Casimir inequalities for the spin-(2, 1, 2) Heisenberg chain of linked triangles

Each cell n ∈ ℤ has spins aₙ, bₙ and cₙ of lengths 2, 1 and 2 (ħ = 1), and

H = Σₙ [4 (aₙ·bₙ + bₙ·cₙ + aₙ·cₙ) + 3 cₙ·aₙ₊₁].

Bound the ground-state energy per cell, e, in exact rationals by adding angular momenta.

Bounds and percentage ranges are rounded outwards (lower ends down, upper ends up), but a fraction's decimal after ≈ is rounded to the nearest. The gap and percentages come from the printed bounds.

Averaged over n, let x = ⟨aₙ·bₙ + bₙ·cₙ⟩/2, y = ⟨aₙ·cₙ⟩ and z = ⟨cₙ·aₙ₊₁⟩, so that e = 8x + 4y + 3z. A block here is two groups of spins, with one coupling inside each and one between them. The pairs in a group of total length A add up to [A(A + 1) − Σs(s + 1)]/2, and groups of lengths A ≥ B have a scalar product in [−B(A + 1), AB]. A block's lowest level, averaged over its images under the lattice's symmetries, is a linear inequality on the means, and a linear program combines these.

Single bonds give x ≥ −3, y ≥ −6 and z ≥ −6, so e ≥ −24 − 24 − 18 = −66.

Blocks of three spins:
- With a₁ + c₁ of length 0, 1, 2, 3 or 4, 2 b₁·(a₁ + c₁) + a₁·c₁ is at least −6, −9, −9, −8 or −6, so 4x + y ≥ −9 (the last optimum had −18).
- c₁·(a₁ + a₂) ≥ −2×(4 + 1), so y + z ≥ −10 (was −12).
Then e = 2(4x + y) + 2(y + z) + z ≥ −18 − 20 − 6 = −44. An optimal point is x = −5/4, y = −4, z = −6. Such blocks of four, five or six gain nothing in x, y and z alone.

Bring in the uncoupled p = ⟨bₙ·aₙ₊₁ + cₙ·bₙ₊₁⟩/2 and q = ⟨aₙ·aₙ₊₁ + cₙ·cₙ₊₁⟩/2, which must cancel in the end:
- With a₁ + c₁ of length 0, 1, 2, 3 or 4, b₁·(a₁ + c₁) + 2 a₁·c₁ is at least −12, −12, −9, −4 or 3, so x + y ≥ −6.
- With a₁ + b₁ + a₂ of length 0, 1, 2, 3, 4 or 5, 2 c₁·(a₁ + b₁ + a₂) + a₁·b₁ + a₁·a₂ + b₁·a₂ is at least −7, −12, −16, −17, −17 or −16, so 3x + 2y + 2z + p + q ≥ −17.
- With a₁ + b₁ of length 1, 2 or 3, −a₂·(a₁ + b₁) + a₁·b₁ is at least −2 − 3 = −5, −4 − 1 = −5 or −6 + 2 = −4, so x − p − q ≥ −5.
Then e = (2/3)(x + y) + (1/3)(4x + y) + (3/2)(3x + 2y + 2z + p + q) + (3/2)(x − p − q) ≥ −4 − 3 − 51/2 − 15/2 = −40. An optimal point is x = −1, y = −5, z = −4, p = 0, q = 4.

All two-group blocks of up to six among seven consecutive spins (ordered a₁, b₁, c₁, a₂, …), with 12 unknowns, stay at −40. The uncoupled p and q were picked with hindsight, by trying subsets of the means in this program's certificate.

From above, take products of blocks in which two groups at full length are coupled to their least total spin. The projection theorem gives the moments, and a bond between blocks has their product. Periods of 1, 2 and 3 cells were searched.
- Single spins, repeated every cell: point a₁ up and b₁, c₁ down. Then x = (−2 + 2)/2 = 0, y = −4 and z = −4, so e ≤ −28.
- Pairs, repeated every two cells: couple a₁ with b₁ to total spin 1, pointing up, so that ⟨a₁·b₁⟩ = −3, ⟨aᶻ₁⟩ = 3/2 and ⟨bᶻ₁⟩ = −1/2; likewise c₂ with b₂, pointing down; point a₂ up and c₁ down. Then x = (−2×3 + 2×1)/4 = −1, y = −3 and z = (−4 − 9/4)/2 = −25/8, so e ≤ −235/8 = −29.375.
- Up to five spins, repeated every three cells: couple a₁ + b₁ + a₂ (spin 5) with c₁ to total spin 3, pointing up, so that, for example, ⟨b₁·c₁⟩ = −12/5, ⟨a₁·c₁⟩ = −24/5, ⟨bᶻ₁⟩ = 9/10, ⟨aᶻ₁⟩ = 9/5 and ⟨cᶻ₁⟩ = −3/2; couple c₂ + b₃ + c₃ (spin 5) with b₂ + a₃ (spin 3) to total spin 2, pointing down, so that, for example, ⟨b₂·b₃⟩ = −6/5, ⟨b₂·c₂⟩ = −12/5, ⟨c₂·a₃⟩ = −24/5, ⟨bᶻ₃⟩ = −4/5, ⟨cᶻ₂⟩ = −8/5, ⟨bᶻ₂⟩ = 2/3 and ⟨aᶻ₃⟩ = 4/3. Then x = (2×2 + 6/5 − 3×12/5)/6 = −1/3, y = (−2×24/5 − 72/25)/3 = −104/25 and z = (−2×24/5 − 72/25)/3 = −104/25, so e ≤ −2384/75 ≈ −31.7867.

Numerically, locally translation-invariant density matrices on 6 spins certify e ≥ −38.350 (2 s for the best cluster tried), and a matrix-product state of bond dimension 32 certifies e ≤ −37.277 (1 s). The gap between the rational bounds −40 and −2384/75 is 8.21, about 22% of |e| ≈ 37.277. By the numerical bounds, the rational lower bound's own error is 20 to 34% of that gap.

The matrix-product state has x = −1.031, y = −3.929, z = −4.438, p = 0.624 and q = 2.747 (uncertified). Its excess over −40, which includes its own error, is the sum of each inequality's slack times its multiplier:

inequality | slack | multiplier | product
x + y ≥ −6 | 1.040 | 2/3 | 0.693
4x + y ≥ −9 | 0.947 | 1/3 | 0.316
3x + 2y + 2z + p + q ≥ −17 | 0.544 | 3/2 | 0.816
x − p − q ≥ −5 | 0.598 | 3/2 | 0.897

These products, from the rounded means, add up to 2.722.

With coupling J on the z bonds, e = 8x + 4y + Jz. Leaving out the uncoupled pairs, the inequalities above give:

J | optimal x, y, z | e ≥
0 to 2 | −1, −5, −5 | −28 − 5J
2 to 16 | −5/4, −4, −6 | −26 − 6J